Density-matrix conditions for a seven-site cluster with 10 bonds in the Hubbard model

The seven sites have one orbital each, and the 10 bonds are 1–2–3–4, 5–6–7, 1–3, 1–4, 1–5, 1–6 and 2–4. The Hamiltonian is H = −t Σ hᵢⱼ + U Σ nᵢ↑nᵢ↓, where hᵢⱼ = Σσ (c†ᵢσ cⱼσ + h.c.) hops along a bond. Here t = 1 and U = 3, so energies are in units of t.

We bound E₀, the lowest energy of this finite lattice model with five electrons and any spin, by minimizing ⟨H⟩ under conditions that every two-electron density matrix obeys. The dual solutions are verified in interval arithmetic.

Bounds are rounded outwards (lower ones down, upper ones up). Gaps, gains and their percentages come from the printed numbers.

The one-electron levels are −3.282, −1.586, −0.169, 1 (twice), 1.326 and 1.711, so five free electrons leave an open shell, with one in the orbital at −0.169. The best determinant found gives E₀ ≤ −7.5984 and a Lanczos vector of spin 1/2 over 735 determinants gives E₀ ≤ −8.0600, a correlation energy of 0.4616.

Averaged over spin rotations and the six permutations of the sites that preserve H, the one- and two-electron density matrices have 244 distinct entries, which fix ⟨H⟩ and are tied by ⟨Σnᵢ⟩ = 5 and ⟨c†c(Σnᵢ − 5)⟩ = 0. Condition D asks for ⟨A†A⟩ ≥ 0 for every combination A of products cc, which gives blocks of 28 singlet and 21 triplet pairs. Alone, it lets all 10 electron pairs take the ground state of two electrons with the one-body terms divided by 4. That energy is at least −1.4024 for a singlet and −1.2170 for a triplet, so E₀ ≥ 10×(−1.4024) = −14.0240. This puts 4.59 electrons in one orbital.

Q does the same for c†c†, and G for c†c less a constant, with 49 charge and 49 spin operators. T1 and T2 ask for ⟨A†A + AA†⟩ ≥ 0 with A made of ccc or of c†cc, in which three-electron terms cancel; T2 has 343 spin-½ and 147 spin-3/2 operators. Symmetry splits the blocks further.

conditions | largest block | seconds | E₀ ≥ | gap/correlation energy
DQ | 22 | 0.1 | −8.732 | 146%
DG | 37 | 0.2 | −8.197 | 30%
DQG | 37 | 0.2 | −8.1618 | 22%
DQG + T1 | 76 | 0.5 | −8.1132 | 12%
DQG + T2 terms within a bond | 51 | 0.3 | −8.1594 | 22%
DQG + T2 terms on any two sites | 99 | 0.5 | −8.1198 | 13%
DQG + T1 + T2 | 234 | 4.1 | −8.0711 | 2.4%
DQG at Sᶻ = ½, without the spin average | 73 | 1 | −8.0974 | 8.1%

The optima found violate the missing conditions by these lowest eigenvalues, for A with a unit vector of coefficients over distinct products of spin orbitals.

optimum | Q (singlet, triplet) | G (charge, spin) | T1 (spin ½, 3/2) | T2 (spin ½, 3/2)
D | −1.4, −1.4 | −1.1, −6.9 | −1.4, −1.4 | −6.9, −6.9
DQ | imposed | −0.079, −0.17 | −0.064, −0.028 | −0.18, −0.19
DG | −0.033, ≥ 0 | imposed | −0.043, −0.015 | −0.072, −0.025
DQG | imposed | imposed | −0.015, −0.016 | −0.023, −0.024
DQG + T1 | imposed | imposed | imposed | −0.0091, −0.0083

A most violated T2 operator at the DQG optimum has 0%, 69% and 31% of its weight on one, two and three sites. Of the 0.0907 that T1 and T2 gain together, T1 alone brings 54% and T2 within bonds 3%. Taking one block out of DQG lowers its unrounded bound by 0.234 for G's spin block, 0.182 for D's singlets, 0.035 for Q's singlets, 0.026 for G's charge block and 0.008 for D's triplets, and by under 0.001 for Q's triplets. Some of the uncertified optimal moments compare with the symmetry-averaged trial state's as follows.

moment | DQ | DQG | all five | trial state
⟨n₁⟩ | 0.715 | 0.694 | 0.682 | 0.679
⟨n₂⟩ | 0.599 | 0.574 | 0.574 | 0.574
⟨n₅⟩ | 0.803 | 0.823 | 0.824 | 0.826
⟨n₆⟩ | 0.823 | 0.839 | 0.839 | 0.837
⟨n₇⟩ | 0.862 | 0.920 | 0.933 | 0.936
⟨n₁↑n₁↓⟩ | 0.025 | 0.062 | 0.077 | 0.079
⟨n₂↑n₂↓⟩ | 0.011 | 0.042 | 0.045 | 0.046
⟨n₅↑n₅↓⟩ | 0.044 | 0.068 | 0.079 | 0.081
⟨n₆↑n₆↓⟩ | 0.064 | 0.097 | 0.104 | 0.105
⟨n₇↑n₇↓⟩ | 0.023 | 0.033 | 0.037 | 0.037
⟨h₁₂⟩ | 0.646 | 0.685 | 0.683 | 0.682
⟨h₁₅⟩ | 1.011 | 0.978 | 0.998 | 1.001
⟨h₁₆⟩ | 0.887 | 0.877 | 0.903 | 0.908
⟨h₂₃⟩ | 1.085 | 1.092 | 1.102 | 1.105
⟨h₅₆⟩ | 1.213 | 1.201 | 1.238 | 1.246
⟨S₁·S₂⟩ | −0.087 | −0.060 | −0.052 | −0.052
⟨S₁·S₅⟩ | −0.224 | −0.139 | −0.131 | −0.129
⟨S₁·S₆⟩ | −0.175 | −0.102 | −0.098 | −0.097
⟨S₂·S₃⟩ | −0.239 | −0.150 | −0.150 | −0.150
natural occupation 2 | 1.944 | 1.899 | 1.903 | 1.904
natural occupation 3 | 0.888 | 0.964 | 0.991 | 0.998
natural occupation 4 | 0.056 | 0.086 | 0.080 | 0.077

As U varies, the first three rungs give these lower bounds.

U | best determinant | trial spin | E₀ ≤ | DQ | DG | DQG | last gap/correlation energy
−4 | −13.714 | 1/2 | −14.439 | −41.673 | −15.501 | −15.468 | 142%
1 | −9.098 | 1/2 | −9.158 | −9.309 | −9.181 | −9.175 | 28%
2 | −8.326 | 1/2 | −8.550 | −8.960 | −8.623 | −8.604 | 24%
4 | −6.947 | 1/2 | −7.663 | −8.573 | −7.871 | −7.821 | 22%
8 | −5.157 | 1/2 | −6.673 | −8.245 | −7.156 | −7.050 | 25%
16 | −3.806 | 1/2 | −5.864 | −8.032 | −6.684 | −6.520 | 32%